Free energy of the spin-½ Heisenberg ferromagnet on the bilayer trellis lattice with two types of bond at T = 3

The infinite bilayer trellis lattice has sites A, B, C and D in each cell (x,y). With a bare letter meaning cell 0, the bonds of type 1 are the translates of A–A(1,0), A–C, A–C(−1,0), A–C(0,−1), B–B(1,0), B–D, B–D(−1,0), B–D(0,−1), C–C(1,0) and D–D(1,0); those of type 2 are the translates of A–B and C–D. Each site has Pauli matrices σ = (X, Y, Z), and H is the sum of −σᵢ·σⱼ over bonds of type 1 and −(1/2) σᵢ·σⱼ over bonds of type 2. Bound f = −T ln tr e^(−H/T) per site.

Bounds are rounded outwards (lower ones down, upper ones up). Gaps and their scale Δ come from the printed numbers, and Δ is rounded up.

Cover the lattice with copies of a tile of N sites. The product of their Gibbs states gives Nf ≤ −T ln tr e^(−H_tile/T) + ⟨cut bonds⟩ (Gibbs–Bogoliubov).

The tile 1 = A, 2 = B, 3 = C, 4 = D has these levels.
total spin 0: 3 − 2√3, 3 + 2√3
total spin 1: −1, 1, 3
total spin 2: −3
The trace is 5e^(1) + 3e^(1/3) + e^(0.1547) + 3e^(−1/3) + 3e^(−1) + e^(−2.155) ≈ 22.315, and the cut bonds average zero, so f ≤ −2.3289.

These are the bounds from the tiles found to keep the most squared coupling, with times that leave out that search.
N | bonds kept | f ≤ | time
4 | 4 of 12 | −2.3289 | 0.01 s
8 | 14 of 24 | −2.6864 | 0.03 s
12 | 24 of 36 | −2.7993 | 1 s

Now order the sites by y, then x, then letter. Give each a shield, a few earlier sites, and let h be its bonds to earlier sites. By strong subadditivity, f is at least the mean over sites of ⟨h⟩ − T[S(site and shield) − S(shield)]. Each term alone is at least −T ln λmax(R), where R is e^(−h/T) traced over the site.
A has the earlier neighbours C(−1,0), A(−1,0), C(0,−1), and R has eigenvalues 2.277 (×4), 3.540 (×4). Its shield then grows by C(1,−1), D(−1,0), B(−1,0).
B has the earlier neighbours A, D(−1,0), B(−1,0), D(0,−1), and R has eigenvalues 2.062 (×2), 2.458 (×6), 3.046 (×3), 4.013 (×5). Its shield then grows by D(1,−1), D(2,−1).
C has the earlier neighbours A, C(−1,0), and R has eigenvalues 2.000, 2.773 (×3). Its shield then grows by C(1,−1), B, D(−1,0), C(2,−1).
D has the earlier neighbours C, B, D(−1,0), and R has eigenvalues 2.075 (×2), 2.435 (×2), 3.082 (×4). Its shield then grows by D(1,−1), D(2,−1), A.
So −(3/4) ln(3.540 × 4.013 × 2.773 × 3.082) gives f ≥ −3.60. The Markov entropy decomposition instead minimizes that mean over density matrices that agree wherever their images under H's symmetries overlap, with shields grown to k sites. Its gap to the best tiling's f ≤ −2.7993 is given relative to Δ = 1.27, the most that the best lower bound lets f lie below −T ln 2.
k | unknown averages | f ≥ | gap/Δ | time
2 | 29 | −3.5463 | 59% | 0.5 s
3 | 34 | −3.5011 | 55% | 0.4 s
4 | 80 | −3.4222 | 49% | 0.7 s
5 | 314 | −3.3652 | 45% | 3 s
6 | 1184 | −3.3424 | 43% | 23 s

These are some uncertified averages in the density matrices that attain those bounds.
average | k = 2 | k = 3 | k = 6
⟨XX⟩ on A, A(1,0) | 0.289 | 0.291 | 0.284
⟨XX⟩ on A, C | 0.302 | 0.298 | 0.293
⟨XX⟩ on A, C(0,−1) | 0.301 | 0.292 | 0.257
⟨XX⟩ on A, B | 0.291 | 0.290 | 0.231
⟨ZZ⟩ on C(−1,0), C(0,−1) | 0.328 | 0.293 | 0.213
⟨ZZ⟩ on A(−1,0), C(0,−1) | 0.323 | 0.331 | 0.224
⟨ZZ⟩ on A, D(−1,0) | 0.321 | 0.317 | 0.208
⟨ZZ⟩ on A, B(−1,0) | 0.327 | 0.328 | 0.207
⟨ZZ⟩ on A, D(0,−1) | 0.331 | 0.324 | 0.318

With translations as the only lattice symmetry, k = 4 gives −3.4429. For comparison, the high-temperature series −T ln 2 − (63/16)T⁻¹ − (7/16)T⁻² + (1209/128)T⁻³ is no bound. It is set beside the bounds on f here.
T | k = 4 ≥ | tiles ≤ | series
12 | −8.671 | −8.521 | −8.643
6 | −4.873 | −4.556 | −4.784
3 | −3.423 | −2.799 | −3.091
3/2 | −3.027 | −2.140 | −1.061
3/4 | −2.887 | −1.916 | 15.841